Ising tree of five spins with a mode that stretches one bond and shortens another

With Pauli matrices X, Y, Z, and no cut-off on the quanta, whose energy is the unit,
H = h + a†a + gV(a + a†), g = 0.6,
h = 0.5(X₁ + X₂ + X₃ + X₄ + X₅) − 0.5(Z₁Z₂ + Z₂Z₃ + Z₃Z₄ + Z₃Z₅),
V = Z₂Z₃ − Z₃Z₅.
Enclose the lowest energy E.

Bounds are rounded outwards (lower ones down, upper ones up). Gaps come from the printed numbers.

h has the lowest level −3.024. With |A|² = A†A, dropping |a + gV|² leaves h − 0.36V² ≥ −3.785, where
V² = 2 − 2Z₂Z₅.
The bound ignores the commutators
C = [h, V] = −i(Y₂Z₃ + Z₂Y₃ − Y₃Z₅ − Z₃Y₅),
D = [V, C] = −2(X₂ + X₅) − 4X₃ + 4Z₂X₃Z₅,
C†C = 4 + 2(X₂X₃ − Y₂Y₅ − Z₂Z₅ + X₃X₅).

Eigenstates have ⟨[H, Va]⟩ = ⟨(C − V)a − gV²⟩ = 0. Adding cg times this and its adjoint turns the square into |a + g(1 − c)V − gcC|², and leaves h − g²[(1 + c²)V² − c(1 − c)D + c²C†C]. Its lowest level, a lower bound on E for any c, is at least −3.556 at c = 0.1, −3.493 at 0.15, −3.464 at 0.2, −3.467 at 0.25 and −3.501 at 0.3 (near the best of eleven values tried, 20 ms in all). For c = 0.2 the operator is
h − 0.3744V² + 0.0576D − 0.0144C†C = −0.8064 + 0.5(X₁ + X₄) + 0.3848(X₂ + X₅) + 0.2696X₃ − 0.5(Z₁Z₂ + Z₂Z₃ + Z₃Z₄ + Z₃Z₅) − 0.0288(X₂X₃ − Y₂Y₅ + X₃X₅) + 0.7776Z₂Z₅ + 0.2304Z₂X₃Z₅.

The adiabatic bound works with the coordinate q = (a + a†)/2 instead. The zero-point energy of an oscillator of frequency κ gives a†a ≥ (1 − κ²)q² − (1 − κ)/2, and what is left can be minimized at each q. The lowest level of h + 1.2qV is concave in q, so it lies above its chords, and its slope is at most 2.4 in size. At q = −1.4, −1.2, …, 1.4 it is at least −4.985, −4.548, −4.131, −3.749, −3.429, −3.201, −3.071, −3.024, −3.051, −3.166, −3.392, −3.719, −4.11, −4.533, −4.975. With κ = 0.2 the worst piece is −2.046 + 2.085q + 0.96q² − 0.4, at q ≈ −1.086, so E ≥ −3.579. A finer and wider grid gives −3.575 at κ = 0.2, and a coherent state at q = −1 gives E ≤ −3.130.

Ritz gives −3.192 with 1 quantum, −3.269 with 2, −3.3236 with 4 and −3.331054 with 8. From below, E ≥ x if every 32×32 pivot Fₙ = h + n − x − (n + 1)g²VFₙ₊₁⁻¹V is positive, where a completed square shows Fₙ ≥ n/2 for large n. With that and Ritz at 19 quanta, E is in [−3.3310675, −3.3310674] (70 ms). Relative to the shift from h's level (≈ 0.307) the gaps are 148% (square), 43% (commutator) and 79% (adiabatic).

uncertified means | h | V² | D | C†C
lowest level at c = 0 | −2.73 | 2.93 | 8.37 | 6.86
at c = 0.2 | −2.77 | 2.74 | 7.44 | 6.62
Ritz state, with ⟨a†a⟩ ≈ 0.48 | −2.54 | 2.65 | 4.97 | 6.74

As g varies, with the lower bounds on the left:
g | square | commutator (c) | adiabatic (κ) | E | coherent state
0.15 | −3.053 | −3.040 (0.2) | −3.046 (0.96) | [−3.034, −3.033] | −3.023
0.3 | −3.154 | −3.095 (0.2) | −3.116 (0.85) | [−3.066, −3.065] | −3.023
0.45 | −3.374 | −3.215 (0.2) | −3.227 (0.6) | [−3.140, −3.139] | −3.024
0.6 | −3.785 | −3.464 (0.2) | −3.575 (0.2) | [−3.332, −3.331] | −3.130
0.9 | −5.322 | −4.897 (0.1) | −5.238 (0.1) | [−4.769, −4.768] | −4.754
1.2 | −7.732 | −7.311 (0.05) | −7.719 (0.05) | [−7.233, −7.232] | −7.229